A bulk donor with Rashba coupling

In effective atomic units, H = ½p² + 0.4(σ_xp_y − σ_yp_x) − 1/r, with Pauli matrices σ. Enclose E, the lowest level with J_z = L_z + σ_z/2 = 5/2 and odd parity in z, in the 3D continuum.

Bounds are rounded outwards (lower ones down, upper ones up). Gaps and percentages come from the printed numbers.

Without the attraction, H₀ has the lowest band ½p² − √((0.4p_y)² + (0.4p_x)²). Its minimum is at |p| = 0.4, where the energy is E₀ = −0.4²/2 = −0.08.

Absorbing the coupling into a matrix gauge field costs at most (0.16 + 0.16)/2, so the diamagnetic inequality in z > 0 gives E ≥ −0.125 − 0.16 = −0.285. Giving 0.19p² to the attraction puts its lowest level in this sector, n = 4, at −0.03125/0.38. Then the band of H₀ − 0.19p² starts at −0.4²/1.24 = −4/31. Together, E ≥ −0.21127. From above, the trial function r³ e^(−λr) with nℓ, m, spin = 4f, 2, ↑ has ⟨H⟩ = 0.5λ² − 0.25λ, and λ = 0.25 gives E ≤ −0.03125.

To prove E ≥ ε, show that H − ε has no negative eigenvalue. For a share t of the kinetic energy, write H − ε = [t(p² + λ²)/2 − 1/r] + W. The bracket is diagonal in the Sturmians, which are Coulomb functions with the common exponent λ and ⟨1/r⟩ = 1. Its entries are tλn − 1, with n = radial nodes + ℓ + 1, so only the first few are negative. If W ≥ 0, then W ≥ WP(PWP)⁻¹PW for any projector P (Aronszajn), and with P on a few Sturmians that leaves a finite matrix. For one function φ, with w = ⟨s, Wφ⟩ on each Sturmian s, the determinant changes sign, so that one negative eigenvalue is lifted, if ⟨φ, Wφ⟩ + Σw²/(tλn − 1) < 0. Sturmians left out of a table have w = 0.

Take t = 0.37, λ = 0.6 and ε = −0.194. Then the band of H₀ − 0.185p² starts at −0.4²/1.26 = −8/63. That is at least ε + tλ²/2 = −0.1274, so W ≥ 0. For the single Sturmian φ with nℓ, m, spin = 4f, 2, ↑,
  Wφ = [1.512/r + 0.014 + 0.4(σ_xp_y − σ_yp_x)]φ.
The table has each operator's element between s and φ at λ = 1. By scaling, w is their sum with the weights 0.014/0.6 ≈ 0.023333 and 0.4, plus 1.512 for s = φ.
s (nℓ, m, spin) | overlap | σ_xp_y − σ_yp_x | w | tλn − 1 | w²/(tλn − 1)
4f, 2, ↑ | 4 | 0 | 1.605 | −0.112 | −23.00
5f, 2, ↑ | −√2 | 0 | −0.03300 | 0.11 | 0.0099
5g, 3, ↓ | 0 | −2√3 | −1.386 | 0.11 | 17.46
The last column and ⟨φ, Wφ⟩ = 1.605 add up to −3.9 < 0. That lifts the bracket's only negative entry, so E ≥ −0.194.

Now P takes all Sturmians with n ≤ N. The upper bound is Rayleigh–Ritz's in the same shells, with its own λ, and both are checked in interval arithmetic.
N | functions | λ | t | lower | upper | gap/binding | seconds, given λ
4 | 1 | 0.6 | 0.37 | −0.194 | −0.03 | 2.1 | 0.008
5 | 3 | 0.6 | 0.32 | −0.179 | −0.143 | 0.46 | 0.008
6 | 6 | 0.6 | 0.3 | −0.1683 | −0.1506 | 0.22 | 0.008
8 | 15 | 0.6 | 0.275 | −0.1601 | −0.15802 | 0.026 | 0.01
10 | 28 | 0.6 | 0.27 | −0.159092 | −0.158911 | 0.0023 | 0.01
13 | 55 | 0.6 | 0.27 | −0.1590063 | −0.1590031 | 4.1e-5 | 0.01
17 | 105 | 0.6 | 0.27 | −0.159004878 | −0.159004866 | 1.5e-7 | 0.02
The binding energy obeys 0.079004866 ≤ E₀ − E ≤ 0.079004878, and relative gaps use its lower end. The earlier lower bounds fall short of the best upper one by 159% (diamagnetic inequality), 66% (shared kinetic energy) and 44% (one-function projection).

Perturbation theory from −1/32 adds −0.48 (ℓ = 4) at second order. Its total, −0.511, is below the best lower bound by 446% of the binding energy.

Keeping only the lowest angular momenta, at N = 13 and the same λ, with t searched afresh:
max ℓ | its weight in ψ at N = 17 (uncertified) | lower | upper
3 | 0.4032 | −0.194 | −0.03
4 | 0.4056 | −0.176 | −0.145
5 | 0.1072 | −0.1673 | −0.1520
6 | 0.0626 | −0.1618 | −0.1573
7 | 0.0137 | −0.15987 | −0.15826

The best Ritz function's moments (uncertified), with the first trial's in brackets, are ⟨1/r⟩ ≈ 0.117 (0.0625), ⟨r⟩ ≈ 9.39 (18.0), ⟨σ_xp_y − σ_yp_x⟩ ≈ −0.501 (0) and ⟨σ_z⟩ ≈ 0.0507 (1.00).

Varying a factor on the coupling:
factor | E₀ | binding at least | at most
0.3 | −0.0072 | 0.045401 | 0.045402
0.7 | −0.0392 | 0.065951 | 0.065952
1 | −0.08 | 0.079004 | 0.079005
1.4 | −0.1568 | 0.093843 | 0.093844

The sector's lowest level of H + g(σ_xp_y − σ_yp_x) is concave in g, and its slope is the mean ⟨σ_xp_y − σ_yp_x⟩. So the chords between lower bounds at ±g and E ≤ −0.159004866 enclose that mean.
g | lower at g | lower at −g | mean ≥ | ≤
0.1 | −0.213583813 | −0.113258448 | −0.546 | −0.457
0.01 | −0.164062223 | −0.154035881 | −0.5058 | −0.4968
0.001 | −0.159506634 | −0.158504006 | −0.50177 | −0.50086